Both bounds from the moments of r₁₂: masses 2 and 1 with the repulsion e^(−r/4)/(6r)

In the 3D continuum, two particles around a fixed centre have, in scaled units,
H = p₁²/4 + p₂²/2 − 1/r₁ − 1/r₂ + V, with V = e^(−r₁₂/4)/(6r₁₂).
Bound the lowest energy E.

Final and intermediate bounds are rounded outwards (lower ones down, upper ones up), with their terms rounded in the safe direction and Δ down. Gaps come from the printed bounds.

1. The bare state. Without V the ground state is φ = exp(−2r₁ − r₂), at −3/2, and the next level is 3/8 higher. That alone gives E ≥ −1.5. Convolving the two clouds gives u = r₁₂ the density −(128u/27 − 64u²/9)e^(−2u) + (128u/27 + 32u²/9)e^(−4u), so
⟨u⟩ = 185/108, ⟨u²⟩ = 15/4, ⟨u³⟩ = 1439/144, ⟨u⁴⟩ = 1005/32;
⟨ue^(u/4)⟩ ≈ 3.067751, ⟨u²e^(u/4)⟩ ≈ 7.624304, ⟨u³e^(u/4)⟩ ≈ 23.08388, ⟨u⁴e^(u/4)⟩ ≈ 82.50393, ⟨u⁵e^(u/4)⟩ ≈ 340.3188;
⟨e^(−u/4)/u⟩ ≈ 0.6099838, ⟨e^(−u/4)⟩ ≈ 0.6672447, ⟨ue^(−u/4)⟩ ≈ 1.021294, ⟨u²e^(−u/4)⟩ ≈ 1.998491, ⟨u³e^(−u/4)⟩ ≈ 4.758314.

2. Lower bounds. For any f(u), write ⟨f⟩φ as fφ plus a part orthogonal to φ. A state's overlap with the first is limited by its ⟨V⟩, and with the second by its excitation energy, through Cauchy–Schwarz. So E ≥ −3/2 + Δ whenever 0 < Δ < 3/8 and ⟨f⟩²/Δ ≥ ⟨f²/V⟩ + Var f/(3/8 − Δ).
f = 1 is Bazley's choice: ⟨1/V⟩ ≤ 18.407 allows Δ = 0.05432, so E ≥ −1.44568.
f = 1 − 0.23u: f² = 1 − 0.46u + 0.0529u², ⟨f⟩ ≥ 0.60601, ⟨f²/V⟩ ≤ 4.6903 and Var f ≤ 0.04316. As 0.60601²/0.07596 ≥ 4.6903 + 0.04316/(3/8 − 0.07596), E ≥ −1.42404.
f = 1 − 0.42u + 0.045u²: f² = 1 − 0.84u + 0.2664u² − 0.0378u³ + 0.002025u⁴, ⟨f⟩ ≥ 0.44930, ⟨f²/V⟩ ≤ 2.3003 and Var f ≤ 0.04410. As 0.44930²/0.08236 ≥ 2.3003 + 0.04410/(3/8 − 0.08236), E ≥ −1.41764.

3. Upper bounds. The trial state g(u)φ lies ⟨(3/4)g′² + Vg²⟩/⟨g²⟩ above −3/2.
g = 1: E ≤ −3/2 + 0.10167 = −1.39833.
g = 1 + 0.1u: g² = 1 + 0.2u + 0.01u² and g′² = 0.01, so E ≤ −3/2 + (0.0075 + 0.12561)/1.3800 ≤ −1.40354.
A quadratic term would gain less than 0.0002 (uncertified).

Result: −1.41764 ≤ E ≤ −1.40354. Relative to the trial energy's rise above step 1, 0.09646, the gaps are 43.7% (constant f), 21.3% (linear f) and 14.6% (quadratic f).

Second case. Two particles around a fixed centre have, in scaled units,
H = p₁²/4 + p₂²/2 − 1/r₁ − 1/r₂ + V, with V = e^(−r₁₂/4)/(10r₁₂).

1. The bare state. As in the last case.

2. Lower bounds. Now E ≥ −3/2 + Δ whenever 0 < Δ < 3/8 and ⟨f⟩²/Δ ≥ ⟨f²/V⟩ + Var f/(3/8 − Δ).
f = 1 is Bazley's choice: ⟨1/V⟩ ≤ 30.678 allows Δ = 0.03259, so E ≥ −1.46741.
f = 1 − 0.23u: f² = 1 − 0.46u + 0.0529u², ⟨f⟩ ≥ 0.60601, ⟨f²/V⟩ ≤ 7.8171 and Var f ≤ 0.04316. As 0.60601²/0.04620 ≥ 7.8171 + 0.04316/(3/8 − 0.04620), E ≥ −1.4538.
f = 1 − 0.44u + 0.049u²: f² = 1 − 0.88u + 0.2916u² − 0.04312u³ + 0.002401u⁴, ⟨f⟩ ≥ 0.43004, ⟨f²/V⟩ ≤ 3.4916 and Var f ≤ 0.04566. As 0.43004²/0.05091 ≥ 3.4916 + 0.04566/(3/8 − 0.05091), E ≥ −1.44909.

3. Upper bounds. The trial state g(u)φ lies ⟨(3/4)g′² + Vg²⟩/⟨g²⟩ above −3/2.
g = 1: E ≤ −3/2 + 0.060999 ≤ −1.43900.
g = 1 + 0.05u: g² = 1 + 0.1u + 0.0025u² and g′² = 0.0025, so E ≤ −3/2 + (0.001875 + 0.067927)/1.1806 ≤ −1.44087.
A quadratic term would gain less than 0.00010 (uncertified).

Result: −1.44909 ≤ E ≤ −1.44087. Relative to the trial energy's rise above step 1, 0.05913, the gaps are 44.9% (constant f), 21.9% (linear f) and 13.9% (quadratic f).

Third case. Two particles around a fixed centre have, in scaled units,
H = p₁²/4 + p₂²/2 − 1/r₁ − 1/r₂ + V, with V = e^(−r₁₂/4)/(20r₁₂).

1. The bare state. As in the last case.

2. Lower bounds. Now E ≥ −3/2 + Δ whenever 0 < Δ < 3/8 and ⟨f⟩²/Δ ≥ ⟨f²/V⟩ + Var f/(3/8 − Δ).
f = 1 is Bazley's choice: ⟨1/V⟩ ≤ 61.356 allows Δ = 0.01629, so E ≥ −1.48371.
f = 1 − 0.23u: f² = 1 − 0.46u + 0.0529u², ⟨f⟩ ≥ 0.60601, ⟨f²/V⟩ ≤ 15.635 and Var f ≤ 0.04316. As 0.60601²/0.02330 ≥ 15.635 + 0.04316/(3/8 − 0.02330), E ≥ −1.4767.
f = 1 − 0.45u + 0.05u²: f² = 1 − 0.9u + 0.3025u² − 0.045u³ + 0.0025u⁴, ⟨f⟩ ≥ 0.41666, ⟨f²/V⟩ ≤ 6.5375 and Var f ≤ 0.04793. As 0.41666²/0.026 ≥ 6.5375 + 0.04793/(3/8 − 0.026), E ≥ −1.474.

3. Upper bounds. The trial state g(u)φ lies ⟨(3/4)g′² + Vg²⟩/⟨g²⟩ above −3/2.
g = 1: E ≤ −3/2 + 0.030500 = −1.4695.
g = 1 + 0.03u: g² = 1 + 0.06u + 0.0009u² and g′² = 0.0009, so E ≤ −3/2 + (0.000675 + 0.032547)/1.1061 ≤ −1.46996.
A quadratic term would gain less than 0.00005 (uncertified).

Result: −1.474 ≤ E ≤ −1.46996. Relative to the trial energy's rise above step 1, 0.03004, the gaps are 45.8% (constant f), 22.4% (linear f) and 13.4% (quadratic f).